Bounds on the magnetization curve of the spin-1/2 Heisenberg antiferromagnet on a bond-depleted dice lattice, J = (1, 1/2, 1, 3/4)

Spins 1/2 sit on an infinite dice lattice with 1/9 of its bonds removed. Its 2D cell has nine sites (A1, A2, B, C1 to C4, D1, D2), and C3(0,1) is C3 shifted by (0,1) cells. Each cell's 16 bonds form four symmetry classes:
class 1, J₁ = 1: A1–C1, A1–C2, A2–C3(0,1), A2–C4 (making three-site paths)
class 2, J₂ = 1/2: A1–C3, A1–C4(−1,0), A2–C1(0,1), A2–C2(1,0) (making three-site paths)
class 3, J₃ = 1: B–C1, B–C2(1,−1), B–C3(1,0), B–C4 (making four-arm stars)
class 4, J₄ = 3/4: A1–D1, A1–D2, A2–D1, A2–D2 (making squares)
H = Σ J Sᵢ·Sⱼ − h Σ Sᶻᵢ counts each bond once, with ħ = 1. Bound the ground-state energy per site e at every h ≥ 0, and the field h* at which all spins become polarized.

Decimal bounds and ranges are rounded outwards (lower ends down, upper ends up). Gaps and the trial energy's size come from the rounded bounds.

Let c₁, c₂, c₃, c₄ be the mean of ⟨S·S⟩ over each class, and m that of ⟨Sᶻ⟩, which by site letter is m = (2/9)m(A) + (1/9)m(B) + (4/9)m(C) + (2/9)m(D). Then e = (4/9)c₁ + (2/9)c₂ + (4/9)c₃ + (1/3)c₄ − hm. A piece with total spin T has Tᶻ ≤ T, so any rising line under its levels, plotted against T, is an operator inequality in Tᶻ. Averaged over the piece's symmetry copies, it holds for these means in any state. S₁, S₂, … are a piece's spins as listed, and a sum of spins shares its letter with its quantum number.

The bond A1–C1 has levels −3/4, 1/4 at T = 0, 1, so c₁ ≥ max[−3/4, m(A) + m(C) − 3/4].
The bond A1–C3 likewise gives c₂ ≥ max[−3/4, m(A) + m(C) − 3/4].
The bond B–C1 likewise gives c₃ ≥ max[−3/4, m(B) + m(C) − 3/4].
The bond A1–D1 likewise gives c₄ ≥ max[−3/4, m(A) + m(D) − 3/4].
(a) On the six-arm star {A1, C1, C2, C3, D1, D2, C4(−1,0)}, K = S₂+…+S₇ and T = S₁+K give S₁·K = (1/2)T(T+1) − (1/2)K(K+1) − 3/8. Its lowest level for each T is −1, −3/2, −2, 3/2 at T = 1/2, 3/2, 5/2, 7/2, and Tᶻ averages to m(A) + 4m(C) + 2m(D). So
  2c₁ + 2c₂ + 2c₄ ≥ max[−2, (7/2)m(A) + 14m(C) + 7m(D) − 43/4].
(b) On the four-arm star {B, C1, C4, C3(1,0), C2(1,−1)}, K = S₂+S₃+S₄+S₅ and T = S₁+K give S₁·K = (1/2)T(T+1) − (1/2)K(K+1) − 3/8. Its lowest level for each T is −1, −3/2, 1 at T = 1/2, 3/2, 5/2, and Tᶻ averages to m(B) + 4m(C). So
  4c₃ ≥ max[−3/2, (5/2)m(B) + 10m(C) − 21/4].
(c) The four-arm star {A1, C1, C2, D1, D2} has the levels of (b), and Tᶻ averages to m(A) + 2m(C) + 2m(D). So
  2c₁ + 2c₄ ≥ max[−3/2, (5/2)m(A) + 5m(C) + 5m(D) − 21/4].

Minimizing e under these, with c₁ ≤ 1/4, c₂ ≤ 1/4, c₃ ≤ 1/4, c₄ ≤ 1/4, |m(A)| ≤ 1/2, |m(B)| ≤ 1/2, |m(C)| ≤ 1/2 and |m(D)| ≤ 1/2, gives a broken line:
h | optimal c₁, c₂, c₃, c₄ | optimal m(A), m(B), m(C), m(D) | e ≥
0 to 1/2 | −3/4, −1/4, −3/8, 0 | −3/8, 0, 3/8, 1/2 | −5/9 − (7/36)h
1/2 to 1 | −5/8, −1/4, −3/8, −1/8 | −1/4, 0, 3/8, 1/2 | −13/24 − (2/9)h
1 to 7/6 | −3/8, −1/4, −3/8, −3/8 | 0, 0, 3/8, 3/8 | −37/72 − (1/4)h
7/6 to 7/2 | −19/56, −19/56, −3/8, −9/28 | 1/28, 0, 3/8, 11/28 | −1/2 − (11/42)h
7/2 to 11/3 | −1/8, −1/8, −3/8, 0 | 1/4, 0, 3/8, 1/2 | −1/4 − (1/3)h
above 11/3 | 1/4, 1/4, 1/4, 1/4 | 1/2, 1/2, 1/2, 1/2 | 13/36 − (1/2)h
As e is concave in h, and its slope is at least −1/2, only the corners need proof, each by a positive combination of the inequalities. For example:
  h = 0: e = (1/9)c₁ + (2/9)(c₁ + c₂ + c₄) + (4/9)c₃ + (1/9)(c₁ + c₄) ≥ −1/12 − 2/9 − 1/6 − 1/12 = −5/9
  h = 7/6: e = (10/81)(c₁ − m(A) − m(C)) + (10/81)(c₃ − m(B) − m(C)) + (1/81)(c₄ − m(A) − m(D)) + (2/9)(c₁ + c₂ + c₄) + (14/45)c₃ + (1/810)(8c₃ − 5m(B) − 20m(C)) + (2/81)(4c₁ + 4c₄ − 5m(A) − 10m(C) − 10m(D)) ≥ −5/54 − 5/54 − 1/108 − 2/9 − 7/60 − 7/540 − 7/27 = −29/36
  h = 11/3: e = (1/9)(−m(D)) + (16/81)(c₁ − m(A) − m(C)) + (2/9)(c₂ − m(A) − m(C)) + (28/81)(c₃ − m(B) − m(C)) + (7/81)(c₄ − m(A) − m(D)) + (1/81)(8c₃ − 5m(B) − 20m(C)) + (5/81)(4c₁ + 4c₄ − 5m(A) − 10m(C) − 10m(D)) ≥ −1/18 − 4/27 − 1/6 − 7/27 − 7/108 − 7/54 − 35/54 = −53/36

Trial states give upper bounds. In the cone state the spins have azimuth 0° at A1, 0° at A2, 0° at B, 180° at C1, 180° at C2, 180° at C3, 180° at C4, 180° at D1, 180° at D2 in every cell, and one polar angle θ. So e ≤ −(13/36) sin²θ + (13/36) cos²θ − (1/2)h cos θ, which is least at cos θ = (9/26)h, up to 1.
State 1 has A1, A2 and B down and the rest up: c₁ = −1/4, c₂ = −1/4, c₃ = −1/4, c₄ = −1/4 and m = 1/6, so e ≤ −13/36 − (1/6)h.
State 2 has all spins up: c₁ = 1/4, c₂ = 1/4, c₃ = 1/4, c₄ = 1/4 and m = 1/2, so e ≤ 13/36 − (1/2)h.

The pieces are added one at a time below. Gaps are relative to 0.361, the size of the trial energy at h = 0. The last column is what the inequalities allow once e is at most the trial energy, before that is rounded.
h | e ≥ from bonds | with (a) | with (b) | with (c) | e ≤ | gap | m over its saturated value
0 | −1.084 | −0.778 | −0.612 | −0.556 | −0.361 (state 1) | 54% | ≤ 0.61
1 | −1.250 | −0.953 | −0.813 | −0.764 | −0.527 (state 1) | 66% | ≤ 0.71
2 | −1.417 | −1.139 | −1.056 | −1.024 | −0.707 (cone) | 88% | 0.15 to 0.92
3 | −1.584 | −1.375 | −1.334 | −1.286 | −1.138 (state 2) | 41% | 0.38 to 1.00

Above h = 11/3 the lower bound equals the polarized state's energy, so h* ≤ 11/3. The cone is lower than that state up to h = 26/9. Small tilts εu, with u = 7, 7, 6, −4, −4, −4, −4, −2, −2 on A1, A2, B, C1, C2, C3, C4, D1, D2, do better. As Σ(uᵢ − uⱼ)² is 484, 484, 400 and 324 by class, they change a cell's energy by ε²/2 times hΣSᵢuᵢ² − ΣJSᵢSⱼ(uᵢ − uⱼ)² = 103h − 1369/4, which is negative for h < 1369/412. So 3.322 ≤ h* ≤ 3.667.